Counting the levels of a harmonic trap with a soft Coulomb centre

In the continuum in three dimensions, H = −½∇² + V(r) (ħ = 1, unit mass), with V(r) = r²/2 + 2/√(1 + r²). For E = 10, 8 and 5.5, limit the number N(ℓ) of levels below E with angular momentum ℓ, and the total Σ(2ℓ + 1)N(ℓ).

Limits and their constants are rounded outwards to the digits shown (lower ones down, upper ones up), before being turned into whole counts. The tables' limits and the percentages come from the printed numbers.

In t = ln r, N(ℓ) counts the levels of −d²/dt² − q below −λ², where λ = ℓ + ½ and q = r²(E − V)/0.5. At E = 10, q = 20r² − r⁴ − 4r²/√(1 + r²), which peaks at r ≈ 3.1 and vanishes at 4.37. As q ≤ 88.05 ≤ 9.5², only ℓ ≤ 8 can count (Hardy). Each nodal interval needs its own share of ∫q₊^p dt, where q₊ = max(q, 0) (Bargmann for p = 1, otherwise Glaser–Martin–Grosse–Thirring):
∫q₊ dt ≈ 85.864, times 1/2, gives N ≤ 42.94/λ
∫q₊² dt ≈ 5046.7, times 3/16, gives N ≤ 946.3/λ³
∫q₊⁴ dt ≈ 2.6871×10⁷, times 945/8192, gives N ≤ 3100000/λ⁷
Solvable wells in t, with y ∝ r^b, give both limits. Morse's c + A(2y − y²) has ⌈(√A − √(λ² − c))/|b| − ½⌉ levels. A negative count means none. Interval arithmetic proves:
(a) Aimed at ℓ = 6, y = (r/3.1)² allows q ≥ −6.04 + 94(2y − y²), so N ≥ ⌈4.347 − √(λ² + 6.04)/2⌉.
(b) Aimed at ℓ = 0, y = (r/3)² allows q ≥ −0.84 + 81(2y − y²), so N ≥ ⌈4.000 − √(λ² + 0.84)/2⌉.
(c) Aimed at ℓ = 0, y = (r/3.1)² allows q ≤ 90(2y − y²), so N ≤ ⌈4.244 − λ/2⌉.
The table has the three integral limits that depend on λ, which are to be rounded down, and the lettered ones, which are to be rounded up. Then come the range that all the limits prove, and the true N from a validated node count.
ℓ | p=1 | p=2 | p=4 | (a) | (b) | (c) | proved | N
0 | 85.9 | 7580 | 397000000 | 3.09 | 3.47 | 3.994 | 4 | 4
1 | 28.7 | 281 | 182000 | 2.90 | 3.12 | 3.50 | 4 | 4
2 | 17.2 | 60.6 | 5080 | 2.59 | 2.66 | 2.994 | 3 | 3
3 | 12.3 | 22.1 | 482 | 2.20 | 2.19 | 2.50 | 3 | 3
4 | 9.55 | 10.4 | 82.97 | 1.78 | 1.70 | 1.994 | 2 | 2
5 | 7.81 | 5.69 | 20.4 | 1.33 | 1.21 | 1.50 | 2 | 2
6 | 6.61 | 3.45 | 6.33 | 0.87 | 0.71 | 0.994 | 1 | 1
7 | 5.73 | 2.25 | 2.33 | 0.40 | 0.22 | 0.50 | 1 | 1
8 | 5.06 | 1.55 | 0.97 | −0.08 | −0.28 | −0.006 | 0 | 0
The total is exactly 4 + 12 + 15 + 21 + 18 + 22 + 13 + 15 = 120. For ℓ ≤ 8, Bargmann alone allows 734, and all the integrals 543. Numerically, as λ rises from ½, N drops at λ ≈ 2.20, 4.26, 6.31 and 8.36. These have Σλ ≈ 21.13 and Σλ³ ≈ 923.5, which are 49% and 98% of their Lieb–Thirring limits, 42.94 and 946.3.

At E = 8, q = 16r² − r⁴ − 4r²/√(1 + r²), which peaks at r ≈ 2.8 and vanishes at 3.87. As q ≤ 53.48 ≤ 7.5², only ℓ ≤ 6 can count. The integrals are about 51.750, 1846.7 and 3627200, so N ≤ 25.88/λ, 346.3/λ³ and 418500/λ⁷.
(a) Aimed at ℓ = 0, y = (r/2.7)² allows q ≥ −2.31 + 54(2y − y²), so N ≥ ⌈3.174 − √(λ² + 2.31)/2⌉.
(b) Aimed at ℓ = 0, y = (r/2.8)² allows q ≤ 54(2y − y²), so N ≤ ⌈3.175 − λ/2⌉.
ℓ | p=1 | p=2 | p=4 | (a) | (b) | proved | N
0 | 51.8 | 2780 | 53600000 | 2.37 | 2.93 | 3 | 3
1 | 17.3 | 103 | 24500 | 2.10 | 2.43 | 3 | 3
2 | 10.4 | 22.2 | 686 | 1.71 | 1.93 | 2 | 2
3 | 7.40 | 8.08 | 65.1 | 1.26 | 1.43 | 2 | 2
4 | 5.76 | 3.81 | 11.2 | 0.79 | 0.93 | 1 | 1
5 | 4.71 | 2.09 | 2.75 | 0.32 | 0.43 | 1 | 1
6 | 3.99 | 1.27 | 0.86 | −0.17 | −0.07 | 0 | 0
The total is exactly 3 + 9 + 10 + 14 + 9 + 11 = 56.

At E = 5.5, q = 11r² − r⁴ − 4r²/√(1 + r²), which peaks at r ≈ 2.2 and vanishes at 3.13. As q ≤ 21.84 ≤ 5.5², only ℓ ≤ 4 can count. The integrals are about 20.745, 301.96 and 98889, so N ≤ 10.38/λ, 56.62/λ³ and 11410/λ⁷.
(a) Aimed at ℓ = 3, y = (r/2.2)² allows q ≥ −2.54 + 24(2y − y²), so N ≥ ⌈1.949 − √(λ² + 2.54)/2⌉.
(b) Aimed at ℓ = 0, y = (r/2.1)² allows q ≥ −0.89 + 20(2y − y²), so N ≥ ⌈1.736 − √(λ² + 0.89)/2⌉.
(c) Aimed at ℓ = 0, y = (r/2.3)² allows q ≤ 23(2y − y²), so N ≤ ⌈1.898 − λ/2⌉.
ℓ | p=1 | p=2 | p=4 | (a) | (b) | (c) | proved | N
0 | 20.8 | 453 | 1470000 | 1.11 | 1.20 | 1.65 | 2 | 2
1 | 6.92 | 16.8 | 668 | 0.85 | 0.84 | 1.15 | 1–2 | 2
2 | 4.16 | 3.63 | 18.7 | 0.46 | 0.39 | 0.65 | 1 | 1
3 | 2.97 | 1.33 | 1.78 | 0.02 | −0.08 | 0.15 | 1 | 1
4 | 2.31 | 0.63 | 0.31 | −0.44 | −0.57 | −0.35 | 0 | 0
The total, 20, is bracketed by 2 + 3 + 5 + 7 = 17 and 2 + 6 + 5 + 7 = 20.